Ground-state bootstrap of a Fermi–Pasta–Ulam–Tsingou chain with fixed ends

On the whole of ℝ⁴, with ħ = 1, H = ½(p_x² + p_y² + p_z² + p_w²) + V and
  V = [x² + (y − x)² + (z − y)² + (w − z)² + w²] + 0.1[x³ + (y − x)³ + (z − y)³ + (w − z)³ − w³] + 0.5[x⁴ + (y − x)⁴ + (z − y)⁴ + (w − z)⁴ + w⁴].
Bound the ground energy E₀ on both sides.

Bounds, including derived ones, are rounded outwards (lower ones down, upper ones up). Widths, growth factors and percentages come from the printed numbers, and keep two significant digits.

Expanded, V = x⁴ − 2x³y + 3x²y² − 2xy³ + y⁴ − 2y³z + 3y²z² − 2yz³ + z⁴ − 2z³w + 3z²w² − 2zw³ + w⁴ + 0.3x²y − 0.3xy² + 0.3y²z − 0.3yz² + 0.3z²w − 0.3zw² + 2x² − 2xy + 2y² − 2yz + 2z² − 2zw + 2w². The ground state is invariant under (x, y, z, w) → (−w, −z, −y, −x). The partial derivatives of V are
  V_x = 4x³ − 6x²y + 6xy² − 2y³ + 0.6xy − 0.3y² + 4x − 2y
  V_y = −2x³ + 6x²y − 6xy² + 4y³ − 6y²z + 6yz² − 2z³ + 0.3x² − 0.6xy + 0.6yz − 0.3z² − 2x + 4y − 2z
  V_z = −2y³ + 6y²z − 6yz² + 4z³ − 6z²w + 6zw² − 2w³ + 0.3y² − 0.6yz + 0.6zw − 0.3w² − 2y + 4z − 2w
  V_w = −2z³ + 6z²w − 6zw² + 4w³ + 0.3z² − 0.6zw − 2z + 4w
Stationarity, ⟨[H, O]⟩ = 0, gives
  O = xp_x: ⟨p_x²⟩ = 4⟨x⁴⟩ − 6⟨x³y⟩ + 6⟨x²y²⟩ − 2⟨xy³⟩ + 0.6⟨x²y⟩ − 0.3⟨xy²⟩ + 4⟨x²⟩ − 2⟨xy⟩
  O = yp_y: ⟨p_y²⟩ = −2⟨x³y⟩ + 6⟨x²y²⟩ − 6⟨xy³⟩ + 4⟨y⁴⟩ − 6⟨y³z⟩ + 6⟨y²z²⟩ − 2⟨yz³⟩ + 0.3⟨x²y⟩ − 0.6⟨xy²⟩ + 0.6⟨y²z⟩ − 0.3⟨yz²⟩ − 2⟨xy⟩ + 4⟨y²⟩ − 2⟨yz⟩
  O = p_x: 4⟨x³⟩ − 6⟨x²y⟩ + 6⟨xy²⟩ − 2⟨y³⟩ + 0.6⟨xy⟩ − 0.3⟨y²⟩ + 4⟨x⟩ − 2⟨y⟩ = 0
  O = p_y: −2⟨x³⟩ + 6⟨x²y⟩ − 6⟨xy²⟩ + 4⟨y³⟩ − 6⟨y²z⟩ + 6⟨yz²⟩ − 2⟨z³⟩ + 0.3⟨x²⟩ − 0.6⟨xy⟩ + 0.6⟨yz⟩ − 0.3⟨z²⟩ − 2⟨x⟩ + 4⟨y⟩ − 2⟨z⟩ = 0
  O = xp_y − yp_x: −2⟨x⁴⟩ + 2⟨x³y⟩ − 2⟨xy³⟩ − 6⟨xy²z⟩ + 6⟨xyz²⟩ − 2⟨xz³⟩ + 2⟨y⁴⟩ + 0.3⟨x³⟩ − 0.6⟨x²y⟩ − 0.6⟨xy²⟩ + 0.6⟨xyz⟩ − 0.3⟨xz²⟩ + 0.3⟨y³⟩ − 2⟨x²⟩ − 2⟨xz⟩ + 2⟨y²⟩ = 0
  O = xp_z − zp_x: −4⟨x³z⟩ + 6⟨x²yz⟩ − 2⟨xy³⟩ − 6⟨xyz²⟩ + 4⟨xz³⟩ − 6⟨xz²w⟩ + 6⟨xzw²⟩ − 2⟨xw³⟩ + 2⟨y³z⟩ + 0.3⟨xy²⟩ − 1.2⟨xyz⟩ + 0.6⟨xzw⟩ − 0.3⟨xw²⟩ + 0.3⟨y²z⟩ − 2⟨xy⟩ − 2⟨xw⟩ + 2⟨yz⟩ = 0
So E₀ = ⟨ε⟩, with ε = 3x⁴ − 6x³y + 9x²y² − 6xy³ + 3y⁴ − 6y³z + 9y²z² − 6yz³ + 3z⁴ − 6z³w + 9z²w² − 6zw³ + 3w⁴ + 0.75x²y − 0.75xy² + 0.75y²z − 0.75yz² + 0.75z²w − 0.75zw² + 4x² − 4xy + 4y² − 4yz + 4z² − 4zw + 4w².

Every state has ⟨O†O⟩ ≥ 0, and the ground state also has ⟨O†[H, O]⟩ ≥ 0, as O cannot lower its energy. For O = ∂_x + W, with a polynomial W, these are ⟨P⟩ ≥ 0 and ⟨N⟩ ≥ 0, where
  P = xV_x + W² − W_x, N = ½V_xx − 2WV_x + 0.5|∇W|², and likewise in the other variables.

From below:
  O = ∂_x + 2.2x − 0.7y − 0.1z + 0.1xy: P₁ = 4x⁴ − 6x³y + 6.01x²y² − 2xy³ + 1.04x²y − 0.44xy² − 0.02xyz + 8.84x² − 5.08xy − 0.44xz + 0.49y² + 0.14yz + 0.01z² − 0.1y − 2.2
  O = ∂_y − 0.7x + 2.1y − 0.7z − 0.1w − 0.1xy + 0.1yz: P₂ = −2x³y + 6.01x²y² − 6xy³ − 0.02xy²z + 4y⁴ − 6y³z + 6.01y²z² − 2yz³ + 0.44x²y − 1.02xy² + 0.02xyw + 1.02y²z − 0.44yz² − 0.02yzw + 0.49x² − 4.94xy + 0.98xz + 0.14xw + 8.41y² − 4.94yz − 0.42yw + 0.49z² + 0.14zw + 0.01w² + 0.1x − 0.1z − 2.1
  O = ∂_z − 0.1x − 0.7y + 2.1z − 0.7w − 0.1yz + 0.1zw: P₃ = −2y³z + 6.01y²z² − 6yz³ − 0.02yz²w + 4z⁴ − 6z³w + 6.01z²w² − 2zw³ + 0.02xyz − 0.02xzw + 0.44y²z − 1.02yz² + 1.02z²w − 0.44zw² + 0.01x² + 0.14xy − 0.42xz + 0.14xw + 0.49y² − 4.94yz + 0.98yw + 8.41z² − 4.94zw + 0.49w² + 0.1y − 0.1w − 2.1
  O = ∂_w − 0.1y − 0.7z + 2.2w − 0.1zw: P₄ = −2z³w + 6.01z²w² − 6zw³ + 4w⁴ + 0.02yzw + 0.44z²w − 1.04zw² + 0.01y² + 0.14yz − 0.44yw + 0.49z² − 5.08zw + 8.84w² + 0.1z − 2.2
  ε − 0.5P₁ − 0.5P₂ − 0.5P₃ − 0.5P₄ = x⁴ − 2x³y + 2.99x²y² − 2xy³ + 0.01xy²z + y⁴ − 2y³z + 2.99y²z² − 2yz³ + 0.01yz²w + z⁴ − 2z³w + 2.99z²w² − 2zw³ + w⁴ + 0.01x²y − 0.02xy² − 0.01xyw + 0.01xzw + 0.02y²z − 0.02yz² + 0.02z²w − 0.01zw² − 0.67x² + 0.94xy − 0.06xz − 0.14xw − 0.7y² + 0.8yz − 0.06yw − 0.7z² + 0.94zw − 0.67w² − 0.05x + 0.05w + 4.3
This is 3.94 plus a sum of squares, whose exact Gram matrix has size 13.
Hence E₀ ≥ 3.94.

From above:
  O = ∂_x + 3x − 0.1y − 0.1z: N₅ = −24x⁴ + 36.8x³y + 0.8x³z − 37.2x²y² − 1.2x²yz + 13.2xy³ + 1.2xy²z − 0.4y⁴ − 0.4y³z − 3.6x²y + 1.92xy² + 0.12xyz − 0.06y³ − 0.06y²z − 18x² + 6.8xy + 0.8xz + 2.6y² − 0.4yz + 0.3y + 6.51
  O = ∂_y − 0.1x + 3y − 0.1z − 0.1w: N₆ = −0.4x⁴ + 13.2x³y − 0.4x³z − 0.4x³w − 37.2x²y² + 1.2x²yz + 1.2x²yw + 36.8xy³ − 2.4xy²z − 1.2xy²w + 1.2xyz² − 0.4xz³ − 24y⁴ + 36.8y³z + 0.8y³w − 37.2y²z² − 1.2y²zw + 13.2yz³ + 1.2yz²w − 0.4z⁴ − 0.4z³w + 0.06x³ − 1.92x²y + 0.06x²z + 0.06x²w + 3.6xy² − 0.12xyw − 0.06xz² − 3.6y²z + 1.92yz² + 0.12yzw − 0.06z³ − 0.06z²w + 2.6x² + 6.8xy − 0.8xz − 0.4xw − 18y² + 6.8yz + 0.8yw + 2.6z² − 0.4zw − 0.3x + 0.3z + 6.515
  O = ∂_z − 0.1x − 0.1y + 3z − 0.1w: N₇ = −0.4xy³ + 1.2xy²z − 1.2xyz² + 0.8xz³ − 1.2xz²w + 1.2xzw² − 0.4xw³ − 0.4y⁴ + 13.2y³z − 0.4y³w − 37.2y²z² + 1.2y²zw + 36.8yz³ − 2.4yz²w + 1.2yzw² − 0.4yw³ − 24z⁴ + 36.8z³w − 37.2z²w² + 13.2zw³ − 0.4w⁴ + 0.06xy² − 0.12xyz + 0.12xzw − 0.06xw² + 0.06y³ − 1.92y²z + 0.06y²w + 3.6yz² − 0.06yw² − 3.6z²w + 1.92zw² − 0.06w³ − 0.4xy + 0.8xz − 0.4xw + 2.6y² + 6.8yz − 0.8yw − 18z² + 6.8zw + 2.6w² − 0.3y + 0.3w + 6.515
  O = ∂_w − 0.1y − 0.1z + 3w: N₈ = −0.4yz³ + 1.2yz²w − 1.2yzw² + 0.8yw³ − 0.4z⁴ + 13.2z³w − 37.2z²w² + 36.8zw³ − 24w⁴ + 0.06yz² − 0.12yzw + 0.06z³ − 1.92z²w + 3.6zw² − 0.4yz + 0.8yw + 2.6z² + 6.8zw − 18w² − 0.3z + 6.51
  −ε − 0.19N₅ − 0.2N₆ − 0.2N₇ − 0.19N₈ − 0.01V_x − 0.01V_y + 0.01V_z + 0.01V_w = 1.64x⁴ − 3.632x³y − 0.072x³z + 0.08x³w + 5.508x²y² − 0.012x²yz − 0.24x²yw − 3.788xy³ + 0.012xy²z + 0.24xy²w − 0.08xz³ + 0.24xz²w − 0.24xzw² + 0.08xw³ + 1.956y⁴ − 3.924y³z − 0.08y³w + 5.88y²z² − 3.924yz³ + 0.012yz²w − 0.012yzw² − 0.072yw³ + 1.956z⁴ − 3.788z³w + 5.508z²w² − 3.632zw³ + 1.64w⁴ − 0.032x³ + 0.318x²y − 0.012x²z − 0.012x²w − 0.3468xy² + 0.0012xyz + 0.024xyw + 0.012xz² − 0.024xzw + 0.012xw² − 0.0406y³ + 0.4854y²z − 0.012y²w − 0.4854yz² − 0.0012yzw + 0.012yw² + 0.0406z³ + 0.3468z²w − 0.318zw² + 0.032w³ − 1.103x² + 1.428xy − 0.152xz + 0.16xw − 1.408y² + 1.42yz − 0.152yw − 1.408z² + 1.428zw − 1.103w² + 0.04x − 0.037y + 0.037z − 0.04w − 5.0798
This is −5.74 plus a sum of squares, whose exact Gram matrix has size 15.
Hence E₀ ≤ 5.74.

Give weight 1 to x, y, z and w and weight 2 to each momentum. Both conditions, for all O up to a total weight, and stationarity, for products of two such O, form a semidefinite program in the moments. Its least and greatest ⟨H⟩ bound E₀, and its duals are checked exactly. The width between the bounds is relative to the zero-point energy, E₀ − min V ≈ 4.51.

constraints | free moments | lower | upper | width | seconds
⟨V⟩ with position moments only | 37 | −0.0001 | none | — | 0.06
weight 2, without ⟨O†[H, O]⟩ ≥ 0 | 33 | 4.07 | none | — | 0.09
weight 2 (19 operators) | 53 | 4.07 | 5.20 | 0.25 | 0.1
weight 3 (55 operators) | 205 | 4.5086 | 4.532 | 0.0052 | 7

Trial states give E₀ ≤ 4.89 (Hartree product) and E₀ ≤ 4.5100 (15 oscillator states a variable). The bootstrap's upper bound passes the first at weight 3.

With constraints left out at weight 3, each bound's distance from the opposite end of the best interval, [4.5086, 4.5100], grows by the factor in brackets:

restriction | lower | upper
momenta appear in no product | 4.5038 (×4.4) | 5.02 (×22)
no O above weight 2 mixes three variables | 4.5083 (×1.2) | 4.533 (×1.0)
⟨O†O⟩ only without momenta | 2.67 (×1300) | 5.04 (×23)
⟨O†[H, O]⟩ ≥ 0 only to weight 2, stationarity kept | 4.07 (×310) | 5.20 (×30)
⟨O†O⟩ only to weight 2 | 4.07 (×310) | 5.20 (×30)

The same constraints bound other means. The further columns are uncertified.

mean of | certified at weight 3 | a loose optimum at weight 2, without ⟨O†[H, O]⟩ ≥ 0 | Hartree product state
x | [0.0024, 0.0061] | 0.0053 | 0.0088
y | [0.0001, 0.0028] | 0.0018 | 0.0027
x² | [0.2224, 0.2252] | 0.26 | 0.19
y² | [0.2543, 0.2586] | 0.30 | 0.17
xy | [0.0817, 0.0844] | 0.096 | 0 within 10⁻⁴
yw | [0.0424, 0.0449] | 0.050 | 0 within 10⁻⁴
x⁴ | [0.1444, 0.1501] | 0.068 | 0.10
p_x² | [1.2747, 1.2837] | 1.10 | 1.34

The covariance of x and y is in [0.0816, 0.0844], so they are correlated. A Gaussian with variances 0.19, 0.17, 0.17 and 0.19, centred at (0.01, 0, 0, −0.01), gives E₀ ≤ 4.897, above the best upper bound by 8.6% of the zero-point energy. The harmonic approximation min V + ½Σω, with min V ≈ 0 and ω ≈ 0.87, 1.66, 2.29, 2.69, gives 3.755, which is provably too low.